Eight pairs in 16 random-matrix levels, with a coupling of finite range in energy

A grain has 16 twofold levels at ε₁, …, ε₁₆ = 0, 1, 1.4, 2.2, 2.8, 5.2, 5.9, 6.8, 6.9, 9, 9.8, 10.4, 11.1, 13.1, 14.4, 15. With b_i† creating a pair in level i and n_i = b_i†b_i = 0 or 1, H = Σ 2ε_i n_i − Σ G_ij b_i†b_j, where G_ij = 1.6 for |i − j| ≤ 3 and 0 beyond. Bound the lowest energy E of 16 electrons that are all paired (12,870 states).

Bounds are rounded outwards (lower ones down, upper ones up). Gaps come from the printed numbers.

The best single filling of eight levels gives E ≤ 50.6 − 12.8 = 37.8. Second-order perturbation theory lowers that by 1.6²/0.2 + 1.6²/2 + 1.6²/3.4 + 1.6²/4.4 + … (6 terms) ≈ 16.254, to 21.546, which the bounds below show to be under E. ⟨H⟩ is linear in the positive matrix P_ij = ⟨b_i†b_j⟩ of trace 8, and a single pair's energies are ≥ −5.34, −0.33, 1.89, 3.03, …, so E ≥ 8·(−5.34) = −42.72. Yang's cap of 8·9/16 = 9/2 on P's eigenvalues gives E ≥ (9/2)·(−5.34) + (7/2)·(−0.33) ≥ −25.19.

Projected BCS gives E ≤ 29.007 and diagonalization gives E ≤ 28.717, a gain of 9.083 on the single filling, and gaps are shares of that. Minimizing ⟨H⟩ under more and more conditions that every state obeys (⪰ 0 marks a Gram matrix) gives lower bounds:
(1) P ⪰ 0, ⟨n_i⟩ ≤ 1 and Σ⟨n_i⟩ = 8 (136 moments, 50 ms): E ≥ −25.091, gap 592%. This optimum has |P(1,2)| = 1.00, above √((1 − ⟨n₁⟩)(1 − ⟨n₂⟩)) = √((1 − 1.00)(1 − 1.00)), which (2) forbids.
(2) Holes, ⟨b_i b_j†⟩ ⪰ 0 (136 moments, 60 ms): E ≥ 19.191, gap 105%.
(3) Positive density matrices for all 120 sets of two levels (256 moments, 0.4 s): E ≥ 19.191, no gain to these digits.
(4) ⟨n_i n_j⟩ ⪰ 0 and Σ_j ⟨n_i n_j⟩ = 8⟨n_i⟩ (256 moments, 0.4 s): E ≥ 27.130, gap 17%. This optimum violates (5), with the eigenvalue −0.12 at k = 7.
(5) The 32 matrices ⟨m b_i†b_j + (1 − m) b_j b_i†⟩ ⪰ 0, with m = n_k or 1 − n_k and i, j ≠ k (256 moments, 0.6 s): E ≥ 27.203, gap 17%.
(6) Both halves of (5) separately, with Σ_(k≠i,j) ⟨n_k b_i†b_j⟩ = 7 P_ij for i ≠ j (1,936 moments, 4 s): E ≥ 27.368, gap 15%.
At (5), dropping (2) gives 27.114, (3) gives 20.462 and (4) gives 25.795.

Some of the moments at some of these optima (uncertified), beside the trial states':
optimum | (1) | (2) | (4) | (6) | projected BCS | diagonalization
⟨n₁⟩ | 1.00 | 0.99 | 0.99 | 0.99 | 1.00 | 1.00
⟨n₅⟩ | 1.00 | 0.60 | 0.85 | 0.84 | 0.91 | 0.90
⟨n₆⟩ | 1.00 | 0.50 | 0.63 | 0.66 | 0.73 | 0.71
⟨n₇⟩ | 1.00 | 0.50 | 0.59 | 0.59 | 0.63 | 0.62
⟨n₈⟩ | 0.51 | 0.50 | 0.52 | 0.52 | 0.53 | 0.53
⟨n₉⟩ | 0.33 | 0.50 | 0.54 | 0.54 | 0.54 | 0.54
⟨n₁₀⟩ | 0.10 | 0.50 | 0.36 | 0.35 | 0.31 | 0.31
⟨n₁₁⟩ | 0.04 | 0.50 | 0.29 | 0.28 | 0.21 | 0.22
⟨n₁₂⟩ | 0.01 | 0.44 | 0.21 | 0.21 | 0.13 | 0.14
⟨n₁₆⟩ | 0.00 | 0.01 | 0.004 | 0.005 | 0.002 | 0.002
P(8,1) | 0.72 | 0.08 | 0.03 | 0.03 | 0.03 | 0.03
P(8,7) | 0.72 | 0.50 | 0.33 | 0.30 | 0.28 | 0.28
P(8,9) | 0.41 | 0.50 | 0.24 | 0.31 | 0.30 | 0.28
P(8,10) | 0.23 | 0.50 | 0.33 | 0.29 | 0.27 | 0.27
P(8,16) | 0.005 | 0.06 | 0.02 | 0.02 | 0.03 | 0.02
P's top eigenvalue | 8.00 | 4.64 | 2.28 | 2.40 | 2.24 | 2.24

In all, E is 27.368 to 28.717, with the lower bound from step (6), whose own certificate isn't printed. Other sectors are bounded by separate runs of step (6) and of the trial states. A single electron added to level 9 blocks it and brings ε = 6.9, for an energy of 39.921 to 40.806, while 8 pairs have 27.368 to 28.717 and 9 have 40.989 to 42.398. The first minus the mean of the other two, an odd–even difference, is 4.363 to 6.628, so an unpaired electron in this level costs energy.